Moment hierarchy for the spin-1/2 XXZ model on the diamond-decorated simple cubic lattice, J = (1, 1), Δ = 1.5

Spins 1/2 with Pauli matrices X, Y, Z sit on the infinite simple cubic lattice with every bond replaced by a bonded pair of sites, each joined to both its ends. Its 3D cell has seven sites (A, B1 to B6), and B1(0,1,0) is B1 shifted by (0,1,0) cells. Each cell's 15 bonds form two symmetry classes:
class 1, J₁ = 1: A–B1, A–B1(0,1,0), A–B2, A–B2(0,1,0), A–B3, A–B3(−1,0,0), A–B4, A–B4(−1,0,0), A–B5, A–B5(0,0,1), A–B6, A–B6(0,0,1) (making a connected net)
class 2, J₂ = 1: B1–B2, B3–B4, B5–B6 (making dimers)
H = Σ J (XᵢXⱼ + YᵢYⱼ + Δ ZᵢZⱼ) counts each bond once, with Δ = 1.5. Bound the ground-state energy per site, e.

Bounds and proved ranges are rounded outwards (lower ends down, upper ends up). Gaps and percentages come from the printed numbers.

Let t₁, t₂ be the means of ⟨XX + YY⟩ over each class and z₁, z₂ those of ⟨ZZ⟩ over each class. Then e = (12/7)t₁ + (3/7)t₂ + (18/7)z₁ + (9/14)z₂. Averaged over spin rotations about z, a bond has ⟨XX⟩ = ⟨YY⟩ = t/2. Squares give a first bound. Products are symmetrized, so that anticommuting strings cancel, and a string outside H is bounded by ±1.
Call A site 0 and B1, B2, B3, B4, B5, B6, B1(0,1,0), B2(0,1,0), B3(−1,0,0), B4(−1,0,0), B5(0,0,1), B6(0,0,1) sites 1 to 12, with T₁ = X₀X₁+X₀X₂+X₀X₃+X₀X₄+X₀X₅+X₀X₆+X₀X₇+X₀X₈+X₀X₉+X₀X₁₀+X₀X₁₁+X₀X₁₂+Y₀Y₁+Y₀Y₂+Y₀Y₃+Y₀Y₄+Y₀Y₅+Y₀Y₆+Y₀Y₇+Y₀Y₈+Y₀Y₉+Y₀Y₁₀+Y₀Y₁₁+Y₀Y₁₂ and T₂ = Z₀Z₁+Z₀Z₂+Z₀Z₃+Z₀Z₄+Z₀Z₅+Z₀Z₆+Z₀Z₇+Z₀Z₈+Z₀Z₉+Z₀Z₁₀+Z₀Z₁₁+Z₀Z₁₂. For V = 19.2 + 0.88 T₁ + T₂,
  0 ≤ V² = 368.64 + 33.792 T₁ + 38.4 T₂ + 0.7744 T₁² + 1.76 T₁T₂ + T₂².
On average T₁ = 12t₁, T₂ = 12z₁, T₁² ≤ 264 + 12t₂ − 24z₁, T₁T₂ = −12t₁ and T₂² ≤ 132 + 12z₂, so 384.384 t₁ + 9.2928 t₂ + 442.2144 z₁ + 12z₂ ≥ −705.0816.
Call B1 site 0 and A, A(0,−1,0), B2 sites 1 to 3, with T₁ = X₀X₁+X₀X₂+Y₀Y₁+Y₀Y₂, T₂ = X₀X₃+Y₀Y₃, T₃ = Z₀Z₁+Z₀Z₂ and T₄ = Z₀Z₃. For V = 2.61 + 0.55 T₁ + 0.81 T₂ + 0.81 T₃ + T₄,
  0 ≤ V² = 6.8121 + 2.871 T₁ + 4.2282 T₂ + 4.2282 T₃ + 5.22 T₄ + 0.3025 T₁² + 0.891 T₁T₂ + 0.891 T₁T₃ + 1.1 T₁T₄ + 0.6561 T₂² + 1.3122 T₂T₃ + 1.62 T₂T₄ + 0.6561 T₃² + 1.62 T₃T₄ + T₄².
On average T₁ = 2t₁, T₂ = t₂, T₃ = 2z₁, T₄ = z₂, T₁² ≤ 8 − 4z₁, T₁T₂ = 2t₁, T₁T₃ = −2t₁, T₁T₄ = 0, T₂² = 2 − 2z₂, T₂T₃ = 0, T₂T₄ = −t₂, T₃² ≤ 4, T₃T₄ = 2z₁ and T₄² = 1, so 5.742 t₁ + 2.6082 t₂ + 10.4864 z₁ + 3.9078 z₂ ≥ −14.1687.
Multiplying by 0.002095 and 0.1569 and adding gives e ≥ −3.70022 + R, with the remainder R = 0.00809 t₁ − 0.00013 t₂ − 0.00033 z₁ + 0.00459 z₂ (rounded away from zero). Since t₁ ≥ −2, t₂ ≤ 2, z₁ ≤ 1 and z₂ ≥ −1, R ≥ −0.02136. So e ≥ −3.7216.

Any state bounds e from above. These repeat a unit along the given cell vectors, perhaps with commuting or disjoint gates on top, so that interval arithmetic can evaluate them on the infinite lattice.
optimized unit | repeated by | e ≤
seven unentangled spins | (1,0,0) (0,1,0) (0,0,1) | −1.9285
seven spins with 15 commuting gates exp(−iθSᶻSᶻ), one a bond, in local axes | (1,0,0) (0,1,0) (0,0,1) | −2.1163
one 14-site cluster | (1,0,0) (0,1,1) (0,1,−1) | −2.0407
one 14-site cluster joined by two 4-site gates | (1,0,0) (0,1,0) (0,0,2) | −2.0884

The matrix ⟨P†Q⟩ over any list of operators is positive semidefinite in every state. A ground state averaged over symmetries keeps its energy, so entries can be equated under translations and 96 point operations, and many vanish or coincide by spin symmetries and time reversal. Optimizing over the remaining entries, or moments, is a semidefinite program, whose dual certificate is verified in interval arithmetic. Lists are centred on A and B1, with 1 included, and reach is the sum of an operator's sites' distances from the centre, in bonds. For example, with A, B1, B2, B3 as sites 0 to 3, the matrix's real part includes
P \ Q | X₀ | X₁ | X₂ | iZ₀Y₂ | iZ₀Y₃
X₀ | 1 | (1/2)t₁ | (1/2)t₁ | (1/2)t₁ | (1/2)t₁
X₁ | (1/2)t₁ | 1 | (1/2)t₂ | 0 | 0
X₂ | (1/2)t₁ | (1/2)t₂ | 1 | −z₁ | 0
iZ₀Y₂ | (1/2)t₁ | 0 | −z₁ | 1 | ⟨Y₂Y₃⟩
iZ₀Y₃ | (1/2)t₁ | 0 | 0 | ⟨Y₂Y₃⟩ | 1

rung | operators added (how many at each centre) | moments | e ≥ | relative gap to −2.1163 | uncertified t₁, t₂, z₁, z₂ | seconds
1 | X, Y, Z to reach 1 (39+12); H's own bond strings to reach 1 (36+9) | 14 | −2.3352 | 10% | −0.37, −0.67, −0.50, −0.18 | <0.1
2 | X, Y, Z to reach 3 (237+102); H's own bond strings to reach 2 (54+15) | 118 | −2.3133 | 9.3% | −0.50, −0.48, −0.48, −0.05 | 0.2
3 | other Pauli strings on bonds to reach 4 (180+210) | 305 | −2.2921 | 8.3% | −0.49, −0.36, −0.51, 0.05 | 0.7
4 | products of spins two steps apart to reach 3 (594+369) | 946 | −2.1396 | 1.1% | −0.30, −0.31, −0.71, 0.52 | 5
5 | X, Y, Z to reach 5 (759+456); H's own bond strings to reach 5 (270+165) | 2029 | −2.1391 | 1.1% | −0.30, −0.30, −0.72, 0.53 | 22

Starting from rung 4's −2.1396, each group of operators is either dropped or extended by one shell, and the extensions' gains were used to choose rung 5:
operators | e ≥ if dropped | next reach (how many) | moments | e ≥ if extended
X, Y, Z | −2.1971 | 4 (291+378) | 1022 | −2.1391
H's own bond strings | −2.2543 | 3 (90+75) | 1194 | −2.1396
other Pauli strings on bonds | −2.2468 | 5 (540+330) | 1576 | −2.1393
products of spins two steps apart | −2.2921 | not run | – | –
Dropping products of spins two steps apart costs most, 0.1525 or 655% of that rung's gap. Of the extensions that were run, that of X, Y, Z gains most, 0.0005 or 2.1% of that rung's gap.

Rung 5 raises the −3.7216 worked out above to −2.1391, with a separate certificate that isn't printed. So −2.1391 ≤ e ≤ −2.1163, which is 0.1878 to 0.2106 below the unentangled state's −1.9285. Diagonalizing 14 sites with periods (1,1,0) (1,0,1) (0,1,1) gives an uncertified −2.1252. Minimizing and maximizing a mean under rung 4 and e ≤ −2.1163 bounds it too.
symmetry-averaged mean | rung 5, uncertified | best trial state | proved range
t₁ | −0.297 | −0.210 | −0.454 to −0.178
t₂ | −0.302 | 0.023 | −0.773 to 0.049
z₁ | −0.716 | −0.931 | not run
z₂ | 0.532 | 0.977 | −0.089 to 0.983
XX on A–A(1,0,0) (2 steps) | 0.076 | not run | −0.046 to 0.215
XX on A–B1(1,0,0) (3 steps) | −0.042 | not run | −0.150 to 0.054
XX on A–B1(0,−1,0) (3 steps) | −0.042 | not run | −0.192 to 0.121
XX on A–A(1,1,0) (4 steps) | 0.059 | not run | not run
XX on A–A(2,0,0) (4 steps) | 0.059 | not run | not run

At other values of Δ, rung 4 and a state with commuting gates, its repeating unit and angles chosen afresh for each row, give these bounds, beside the rung's uncertified means:
Δ | e ≥ | e ≤ | relative gap | t₁ | t₂ | z₁ | z₂ | XX on A–A(1,0,0)
0 | −1.4381 | −1.3963 | 3.0% | −1.01 | 0.70 | −0.09 | 0.21 | 0.46
0.5 | −1.5287 | −1.4497 | 5.4% | −0.78 | −0.04 | −0.16 | −0.22 | 0.33
1 | −1.7691 | −1.5480 | 14% | −0.52 | −0.67 | −0.26 | −0.34 | 0.20
2 | −2.7198 | −2.7168 | 0.11% | −0.17 | 0.01 | −0.95 | 0.98 | 0.01
2.5 | −3.3341 | −3.3326 | 0.045% | −0.14 | 0.01 | −0.97 | 0.99 | 0.01
3.5 | −4.5867 | −4.5860 | 0.015% | −0.10 | 0.01 | −0.98 | 0.99 | 0.003